Two strictly correlated electrons in a nanocrystal of 12 cubes

In continuous space, the density ρ is constant on unit cubes, listed with their lowest corners: A (0,0,0) 0.1, B (1,0,0) 0.1, C (1,1,0) 0.25, D (1,2,0) 0.15, E (1,0,1) 0.2, F (2,0,1) 0.15, G (1,1,1) 0.25, H (2,1,1) 0.25, J (3,1,1) 0.25, K (1,2,1) 0.05, L (2,2,1) 0.1, M (1,3,1) 0.15. Pairs at distance d repel with w = 1/d. V is the least mean repulsion of any plan, a joint distribution of the 2 positions with density ρ.

Bounds on V are rounded outwards (lower ones down, upper ones up). Gaps come from the printed numbers.

With ∫rρ = (3.9, 3.05, 2.4) and ∫r²ρ = 18.70, the mean d² of a pair is at most 2(18.70 − 30.27/2) = 7.13, which would need a fixed centre of mass. As w is falling and convex in d², V ≥ 0.374.

A plan on cell centres becomes a continuous one, with the same distances, when all particles slide together across their cells. This one gives V ≤ 0.485:
probability | cells | d² | repulsion, rounded
0.1 | AH | 6 | 0.408
0.05 | BK | 5 | 0.447
0.05 | BL | 6 | 0.408
0.05 | CF | 3 | 0.577
0.15 | CH | 2 | 0.707
0.05 | CJ | 5 | 0.447
0.05 | DE | 5 | 0.447
0.1 | DF | 6 | 0.408
0.05 | EL | 5 | 0.447
0.1 | EM | 9 | 0.333
0.2 | GJ | 4 | 0.500
0.05 | GM | 4 | 0.500

For a lower bound, take any plan and round each coordinate up or down at random, independently and without bias, to a mesh of spacing h. That adds a variance of h²/6 on average, so if w″ ≤ κ the repulsion rises by at most κh²/6 for each pair and axis, or κh²/2 in all. Lowering 1/d to (3c² − d²)/(2c³) for d < c makes κ = 2/c³. Whatever the plan, each cell's weight goes equally to its corners, giving node occupations m. So for any potential u on the nodes, the rounded plan costs at least the mesh bound, Σmu + min(repulsion − Σu), minimized over all their configurations. For h = 1 and c = 2.6, with an optimal u rounded:
y = 0, z = 0, x = 0, 1, 2: m = 0.0125, 0.025, 0.0125; u = 0.04, 0.087, 0.108
y = 1, z = 0, x = 0, 1, 2: m = 0.0125, 0.05625, 0.04375; u = 0.066, 0.137, 0.189
y = 2, z = 0, x = 1, 2: m = 0.05, 0.05; u = 0.122, 0.162
y = 3, z = 0, x = 1, 2: m = 0.01875, 0.01875; u = 0.06, 0.08
y = 0, z = 1, x = 0, 1, 2, 3: m = 0.0125, 0.05, 0.05625, 0.01875; u = 0.061, 0.137, 0.151, 0.113
y = 1, z = 1, x = 0, 1, 2, 3, 4: m = 0.0125, 0.1125, 0.15, 0.08125, 0.03125; u = 0.098, 0.21, 0.255, 0.189, 0.075
y = 2, z = 1, x = 1, 2, 3, 4: m = 0.0875, 0.13125, 0.075, 0.03125; u = 0.195, 0.247, 0.171, 0.061
y = 3, z = 1, x = 1, 2, 3: m = 0.04375, 0.05625, 0.0125; u = 0.119, 0.133, 0.095
y = 4, z = 1, x = 1, 2: m = 0.01875, 0.01875; u = 0.015, 0.032
y = 0, z = 2, x = 1, 2, 3: m = 0.025, 0.04375, 0.01875; u = 0.113, 0.137, 0.092
y = 1, z = 2, x = 1, 2, 3, 4: m = 0.05625, 0.10625, 0.08125, 0.03125; u = 0.189, 0.227, 0.165, 0.061
y = 2, z = 2, x = 1, 2, 3, 4: m = 0.0375, 0.08125, 0.075, 0.03125; u = 0.171, 0.2, 0.151, 0.046
y = 3, z = 2, x = 1, 2, 3: m = 0.025, 0.0375, 0.0125; u = 0.098, 0.119, 0.078
y = 4, z = 2, x = 1, 2: m = 0.01875, 0.01875; u = 0, 0.015
Rounded down, Σmu is 0.3198 and the minimum is 0.0452, with particles at (1, 1, 1) and (4, 2, 1).

Finer meshes, with upper bounds from sliding plans across cells of side h (the best of which stands for V in gap/V), give
h | nodes | c | mesh bound | κh²/2, rounded up | V ≥ | V ≤ | gap/V | time
1 | 44 | 2.6 | 0.365 | 0.057 | 0.308 | 0.485 | 42% | 0.02 s
1/2 | 201 | 2.4 | 0.396 | 0.019 | 0.377 | 0.430 | 13% | 0.09 s
1/3 | 544 | 2.3 | 0.4046 | 0.0092 | 0.3954 | 0.4212 | 6.2% | 0.5 s
1/4 | 1145 | 2.3 | 0.4068 | 0.0052 | 0.4016 | 0.4182 | 4.0% | 2 s

Averages over the finest plan (uncertified):
one electron in | its partner's position | distance
A, around (0.5, 0.5, 0.5) | (2.4, 1.6, 1.4) | 2.5
B, around (1.5, 0.5, 0.5) | (2.1, 2.2, 1.7) | 2.4
C, around (1.5, 1.5, 0.5) | (2.6, 1.5, 1.8) | 2.3
D, around (1.5, 2.5, 0.5) | (2.2, 0.7, 1.7) | 2.4
E, around (1.5, 0.5, 1.5) | (2.2, 2.5, 1.0) | 2.4
F, around (2.5, 0.5, 1.5) | (1.4, 2.4, 0.9) | 2.4
G, around (1.5, 1.5, 1.5) | (2.8, 1.6, 1.0) | 2.3
H, around (2.5, 1.5, 1.5) | (0.9, 1.4, 0.7) | 2.4
J, around (3.5, 1.5, 1.5) | (1.3, 1.4, 1.1) | 2.4
K, around (1.5, 2.5, 1.5) | (2.2, 0.4, 1.0) | 2.5
L, around (2.5, 2.5, 1.5) | (1.4, 0.5, 1.1) | 2.5
M, around (1.5, 3.5, 1.5) | (2.0, 1.0, 1.1) | 2.7